How strongly can an electron–hole liquid bind?

Electrons of charge −1 and mass 1 neutralize holes of charge 1 and mass 0.5, in three dimensions, with Coulomb forces, in Hartree units. Both are fermions, whose numbers of flavours (spins and valleys, electrons first) are (2, 1), (2, 8), (4, 8), (8, 2) or (8, 4). We bound e, the least energy per hole over all numbers of particles.

The ratios of lower to upper bounds come from the printed numbers, and are rounded up.

Freeze one species, and let the other, with ν flavours and density ρ, move among them. By the Lieb–Thirring inequality its kinetic energy is at least K∫ρ^(5/3), with K = 0.3(6π²/(1.456ν))^(2/3)/m, where the geometric mean mass m is 1 for electrons and 0.5 for holes. Each step is rounded to the safe side.

Baxter's inequality bounds the whole Coulomb energy by −pΣ1/Dᵢ, Dᵢ being a moving particle's distance to the nearest frozen one, and p = 3. Add and subtract μ for each moving particle. Minimizing over ρ, the well (p/r − μ)₊ around each frozen particle costs at most w/√μ, with w = (π²/2)(0.6/K)^(3/2)p³. So e ≥ −μ − w/√μ.

Flavours | (2, 1) | (2, 8) | (4, 8) | (8, 2) | (8, 4)
electrons move: K | 2.235 | 2.235 | 1.408 | 0.8869 | 0.8869
w | 18.54 | 18.54 | 37.07 | 74.14 | 74.14
best μ | 4.41 | 4.41 | 7.00 | 11.1 | 11.1
e ≥ | −13.3 | −13.3 | −21.1 | −33.4 | −33.4
holes move: K | 7.095 | 1.773 | 1.773 | 4.470 | 2.816
w | 3.277 | 26.23 | 26.23 | 6.553 | 13.11
best μ | 1.39 | 5.56 | 5.56 | 2.21 | 3.50
e ≥ | −4.17 | −16.7 | −16.7 | −6.62 | −10.6

Thomas–Fermi theory keeps the screening. By Teller's theorem its molecules lie above their separate atoms. For an atom of charge z, any screened potential zχ(br)/r with χ(0) = 1 gives E ≥ −1.6π(0.6/K)^(3/2)z^(5/2)I/√b − z²bJ/2, with I = ∫χ^(5/2)dy/√y and J = ∫χ′²dy. The best b turns that into −cz^(7/3)/K.

χ(y) | I, a Beta function | J | c ≤
(1 − y)⁶, cut at 1 | B(1/2, 16) = 0.4466 | 36/11 | 2.291
(1 − y)⁸, cut at 1 | B(1/2, 21) = 0.3891 | 64/15 | 2.283
(1 + y)^(−1) | B(1/2, 2) = 1.3333 | 1/3 | 2.219
(1 + y)^(−5) | B(1/2, 12) = 0.5170 | 25/11 | 2.237

By the Lieb–Oxford inequality, exchange and correlation gain at most 1.64∫ρ^(4/3). A share x of the kinetic energy caps that at 1.64²/(4xK) for each moving particle. So e ≥ −a/(1 − x) − s/x, which at best is −(√a + √s)², with the atoms' a = 2.219/K and s = 0.6724/K. Finally, split H = (T₁ + θV) + (T₂ + (1 − θ)V) to use both kinetic energies. Bounds −A and −B go with the coupling's square, so e ≥ −θ²A − (1 − θ)²B, or −AB/(A + B) at best.

Flavours | (2, 1) | (2, 8) | (4, 8) | (8, 2) | (8, 4)
electrons move: a | 0.9929 | 0.9929 | 1.576 | 2.502 | 2.502
s | 0.3009 | 0.3009 | 0.4776 | 0.7582 | 0.7582
e ≥ | −2.39 | −2.39 | −3.79 | −6.02 | −6.02
holes move: a | 0.3128 | 1.252 | 1.252 | 0.4965 | 0.7880
s | 0.09478 | 0.3793 | 0.3793 | 0.1505 | 0.2388
e ≥ | −0.752 | −3.01 | −3.01 | −1.20 | −1.90
electrons' θ, by Teller | 0.24 | 0.56 | 0.44 | 0.17 | 0.24
e ≥, both, by Baxter | −3.18 | −7.41 | −9.33 | −5.53 | −8.05
e ≥, both, by Teller | −0.573 | −1.34 | −1.68 | −1.01 | −1.45

From above, distant excitons with a spherical 1s orbital and the direction-averaged reduced mass 1/3 give e ≤ −0.1666. Fermi seas at hole density n give tn^(2/3) − un^(1/3), or −u²/(4t) at best.

Flavours | (2, 1) | (2, 8) | (4, 8) | (8, 2) | (8, 4)
t, kinetic | 11.99 | 5.151 | 4.088 | 6.882 | 4.757
u, exchange | 1.669 | 1.203 | 1.051 | 1.203 | 1.051
e ≤, seas | −0.0580 | −0.0702 | −0.0675 | −0.0525 | −0.0580
best lower/best upper | 3.44 | 8.05 | 10.1 | 6.07 | 8.71

So the matter is stable, and its binding is known to within a factor that runs from 3.44 to 10.1.